Thermal correlation of the spin-½ Heisenberg model on the chain with second neighbours at T = 6

The infinite chain with second neighbours has a site at each integer. Sites that differ by 1 share a bond of type 1, and those that differ by 2 share a bond of type 2. Each site has Pauli matrices σ = (X, Y, Z), and H is the sum of σᵢ·σⱼ over bonds of type 1 and −(1/2) σᵢ·σⱼ over bonds of type 2. Bound ⟨Z₁Z₂⟩, where spin 1 is on the site at 0 and spin 2 is on the site at 1, in any equilibrium state at temperature T = 6 that has all of H's symmetries.

Bounds are rounded outwards (lower ones down, upper ones up), unless marked "about". Gaps come from the printed numbers.

In equilibrium no local operator a can lower the free energy, which gives the energy–entropy balance ⟨a†[H,a]⟩/T ≥ ⟨a†a⟩ ln(⟨a†a⟩/⟨aa†⟩). The right side is convex, and so at least its tangent (1 + t)⟨a†a⟩ − c⟨aa†⟩ whenever c ≥ eᵗ.

Let spins 3, 4, 5 and 6 be those at positions −1, 2, −2 and 3. Then [H, Z₁] = −2iY₁X₂ − 2iY₁X₃ + 2iX₁Y₂ + 2iX₁Y₃ + iY₁X₄ + iY₁X₅ − iX₁Y₄ − iX₁Y₅, and so on. Symmetry, with complex conjugation, reduces the averages needed below to m₁ = ⟨Z₁Z₂⟩, m₂ = ⟨Z₂Z₃⟩ and m₃ = ⟨Z₂Z₅⟩. Each inequality is scaled to whole numbers.

For a lower bound:
a = X₂ − X₁ − iY₁Z₂ + iZ₁Y₂ has ⟨a†a⟩ = 4 − 12m₁, ⟨aa†⟩ = 4 + 4m₁ and ⟨a†[H,a]⟩ = 16 − 84m₁ + 48m₂ − 12m₃, and with t = 3/2, c = 9/2 gives 16 + 51m₁ + 12m₂ − 3m₃ ≥ 0.
The positive operator (1 − X₂X₃)(1 − Y₂Y₃) gives 1 − 3m₂ ≥ 0.
Added with weights 1, 4, these make 20 + 51m₁ − 3m₃ ≥ 0. As no m exceeds 1 in size, m₁ ≥ −23/51, about −0.451.

For an upper bound:
a = X₂ − X₁ + iY₁Z₂ − iZ₁Y₂ has ⟨a†a⟩ = 4 + 4m₁, ⟨aa†⟩ = 4 − 12m₁ and ⟨a†[H,a]⟩ = −16 − 36m₁ + 16m₂ + 4m₃, and with t = −1/4, c = 11/14 gives −53 − 387m₁ + 56m₂ + 14m₃ ≥ 0.
The positive operator (1 − X₂X₅)(1 − Y₂Y₅) gives 1 − 3m₃ ≥ 0.
The positive operator (1 − X₂X₃)(1 − Y₂Y₃) gives 1 − 3m₂ ≥ 0.
Added with weights 1, 4, 18, these make −31 − 387m₁ + 2m₂ + 2m₃ ≥ 0. As no m exceeds 1 in size, m₁ ≤ −3/43, about −0.070.

Imposing this for every a on k connected sites, at 12 equally spaced t up to ±1.1, with stationarity and positive density matrices on k + 1 sites, is a semidefinite program. Gaps are relative to the size of a 14-site cluster's uncertified −0.21.
k | shapes of k sites | unknown averages | m₁ ≥ | m₁ ≤ | gap | time
1 | 1 | 2 | −1.000 | 0.171 | 558% | 0.07 s
2 | 2 | 4 | −0.390 | −0.114 | 131% | 0.1 s
3 | 3 | 30 | −0.311 | −0.147 | 78% | 1 s

At k = 3, the range is [−0.623, 0.334] without the balance inequalities, [−0.623, −0.147] with only the negative t, [−0.311, −0.111] with only the positive t, and [−0.331, −0.143] with four t up to ±0.9. Leaving out stationarity changes neither end by as much as 0.001. At other temperatures, with the t spaced to suit, it is [−0.051, −0.041] at T = 24, [−0.122, −0.080] at T = 12, [−0.595, −0.245] at T = 3 and [−0.623, −0.344] at T = 3/2. At T = 3/2 the correlation is proved to be below −1/3, so the pair is entangled.